Four protons and four neutrons in the 0f7/2 shell with a Gaussian force: bounds on the lowest I = 5, T = 0 level

Four protons and four neutrons occupy one j = 7/2 orbit, a finite basis of 16 states, as in the simplest model of ⁴⁸Cr on a ⁴⁰Ca core. In MeV,
H = −2 n₀ − 1.92 n₁ − 1.78 n₂ − 1.63 n₃ − 1.51 n₄ − 1.45 n₅ − 1.5 n₆ − 1.79 n₇,
where n_J counts the pairs of angular momentum J = 0, …, 7 (isospin 1 for even J, 0 for odd). The pair energies come, scaled and rounded, from an attraction ∝ exp(−r²/μ²) that is the same in all partial waves, with μ = 2 in units of the oscillator length. Bound E, the lowest of the twelve levels with total spin I = 5 and isospin T = 0.

Bounds are rounded outwards (lower ones down, upper ones up), and the certificate's collected terms down. Gaps and percentages come from the printed numbers.

⟨H⟩ depends only on the mean n_J ≥ 0, so minimizing it under any conditions that every state obeys bounds E from below. There are 8·7/2 = 28 pairs, so E ≥ 28·(−2) = −56. Written as a sum over pairs, T² fixes Y = n₀ + n₂ + n₄ + n₆ at T(T + 1)/2 + 3·8·6/8 = 18. Likewise I² fixes X = 2 n₁ + 6 n₂ + 12 n₃ + 20 n₄ + 30 n₅ + 42 n₆ + 56 n₇ at I(I + 1) + 8·6·j(j + 1) = 30 + 756 = 786. These sum rules give −51.21, at n₀ = 265/21, n₆ = 113/21 and n₇ = 10.

The square of the rank-k multipole operator (k = 2, …, 7) can't be negative. Recoupled into pairs, it is G_k = 8 + 2 Σ R_k(J) n_J ≥ 0, with R_k(J) = −8(−1)^J{7/2 7/2 J; 7/2 7/2 k} (a 6j symbol). The isovector one (k ≥ 1) is G′_k = 24 + 2 (Σ_(J even) − 3 Σ_(J odd)) R_k(J) n_J ≥ 0. The SO(5) quasi-spin Casimir gives n₀ = [(8 − v)(14 − v)/4 + t(t + 1)]/8 at seniority v and reduced isospin t. State counting allows (v, t) = (4, 2), (4, 0), (6, 1) and (8, 0), with n₀ = 2, 5/4, 3/4 and 0, so n₀ ≤ 2.

Of these 14 inequalities the minimum violates eight. Each step imposes the violated one that raises the bound most. Only the closest runners-up are named, and bounds come from the unrounded minima.
1. G₇ = 8 − (12870 n₀ − 10010 n₁ + 6006 n₂ − 2730 n₃ + 910 n₄ − 210 n₅ + 30 n₆ − 2 n₇)/6435 is −17.3 there. Imposing G₇ ≥ 0 gives E ≥ −49.07, at n₀ ≈ 7.23, n₁ ≈ 4.19, n₆ ≈ 10.77 and n₇ ≈ 5.81. In its place, n₀ ≤ 2 would give −49.37, G′₁ (which was −44) would give −49.56 and G′₃ (which was −20) would give −49.61.
2. G₃ = 8 − (462 n₀ + 286 n₁ + 22 n₂ − 186 n₃ − 202 n₄ + 6 n₅ + 238 n₆ − 98 n₇)/231 is −20.3 there. Imposing G₃ ≥ 0 gives E ≥ −48.50, at n₀ ≈ 0.493, n₁ ≈ 2.10, n₂ ≈ 10.99, n₆ ≈ 6.52 and n₇ ≈ 7.90. In its place, G′₂ (which was −5.3) would give −48.63, n₀ ≤ 2 would give −48.63 and G′₇ (which was −10) would give −48.63.
3. G′₁ = 24 − (126 n₀ − 354 n₁ + 102 n₂ − 234 n₃ + 46 n₄ − 18 n₅ − 42 n₆ + 294 n₇)/63 is −15.5 there. Imposing G′₁ ≥ 0 gives E ≥ −47.80, at n₁ ≈ 3.23, n₂ ≈ 8.76, n₄ ≈ 1.83, n₆ ≈ 7.41 and n₇ ≈ 6.77. In its place, G′₂ (which was −1.4) would give −48.39.
4. G′₂ = 24 + (210 n₀ − 510 n₁ + 98 n₂ − 30 n₃ − 70 n₄ + 330 n₅ − 70 n₆ − 294 n₇)/105 is −8.6 there. Imposing G′₂ ≥ 0 gives E ≥ −47.69, at n₀ ≈ 0.165, n₁ ≈ 1.93, n₂ ≈ 9.68, n₃ ≈ 1.60, n₆ ≈ 8.15 and n₇ ≈ 6.47. In its place, G₆ (which was −1.6) would give −47.75.
5. G₄ = 8 + (1386 n₀ + 506 n₁ − 462 n₂ − 606 n₃ + 154 n₄ + 618 n₅ − 462 n₆ + 98 n₇)/693 is −2.6 there. Imposing G₄ ≥ 0 gives E ≥ −47.63, at n₀ ≈ 0.880, n₁ ≈ 1.85, n₂ ≈ 8.25, n₃ ≈ 1.70, n₄ ≈ 0.983, n₆ ≈ 7.89 and n₇ ≈ 6.45.
Now all 14 hold, and G₇ is no longer tight. For a certificate, subtract the conditions with rounded multipliers, collect terms, and give all 28 pairs the lowest coefficient:
H ≥ H − 0.1214 G₃ − 0.0542 G′₁ − 0.02119 G′₂ − 0.02246 G₄ − 0.2685 (Y − 18) − 0.008432 (X − 786)
≥ 8.5003 − 2.0046 n₀ − 2.0046 n₁ − 2.0046 n₂ − 2.0046 n₃ − 2.0046 n₄ − 1.8020 n₅ − 2.0046 n₆ − 2.0047 n₇
≥ 8.5003 − 28·2.0047 ≥ −47.64. The unrounded certificate, which isn't printed, proves the stronger −47.63.
Leaving out one group at a time, the linear program falls to −48.50 without the G′_k, to −48.12 without the odd-rank G_k and to −47.69 without the even-rank G_k, and can spare seniority.

Trial states in this sector bound E from above. One of greatest G₂, with n_J ≈ 1.50, 1.21, 3.81, 2.03, 5.67, 1.94, 7.02, 4.82, gives E ≤ −45.94. The best I = 5, T = 0 vector in 240 determinants (0.1 s), with n_J ≈ 1.54, 1.21, 3.78, 1.98, 5.70, 1.98, 6.98, 4.83, gives E ≤ −45.95. The best vector's excess of 1.69 MeV over −47.64 comes from the certificate's terms (multiplier times value in the unrounded state), led by 0.1214·4.46 for G₃ (32%), 0.0542·7.45 for G′₁ (24%), 0.2027·1.98 for n₅ (24%), 0.02119·8.43 for G′₂ (11%) and 0.02246·6.77 for G₄ (9%).

For O of the form a†a†a† (T1) or a†a†a (T2), the three-body terms of O†O + OO† ≥ 0 cancel, which leaves 37 matrix conditions on the n_J, of size ≤ 8. Step 5 violates 26, above all T2 at rank 3/2 and isospin 1/2. That one implies 84 n₀ − 20 n₁ + 10 n₂ − 29 n₃ + 44 n₄ + 165 n₅ − 39 n₆ − 26 n₇ ≥ 0, where step 5 has −362, and this cut alone gives −47.32. With all 37, a minimum (uncertified) has n_J ≈ 2.00, 1.42, 4.60, 1.72, 4.02, 1.52, 7.38, 5.34.
conditions | E ≥ | gap | time
sum rules | −51.21 | 521% | <1 ms
linear program | −47.63 | 166% | 3 ms
+ T1 | −46.85 | 89% | 30 ms
+ T2 | −46.62 | 66% | 70 ms
Gaps to the upper bound are shares of the 1.01 MeV of binding below −44.94, the mean energy of all T = 0 states. So −46.62 ≤ E ≤ −45.95 MeV, with the lower bound from the T2 row, whose own certificate isn't printed.

For 8 nucleons and I = 5, each isospin has its own value of Y, and so its own two lower bounds and upper bound:
T | levels | linear program | + T1, T2 | E ≤
0 | 12 | −47.63 | −46.62 | −45.95
1 | 23 | −47.36 | −46.46 | −46.00
2 | 7 | −46.79 | −45.84 | −45.05
3 | 1 | −45.66 | −44.84 | −44.53
The best trial state has T = 1, but these figures don't exclude T = 0 as the lowest.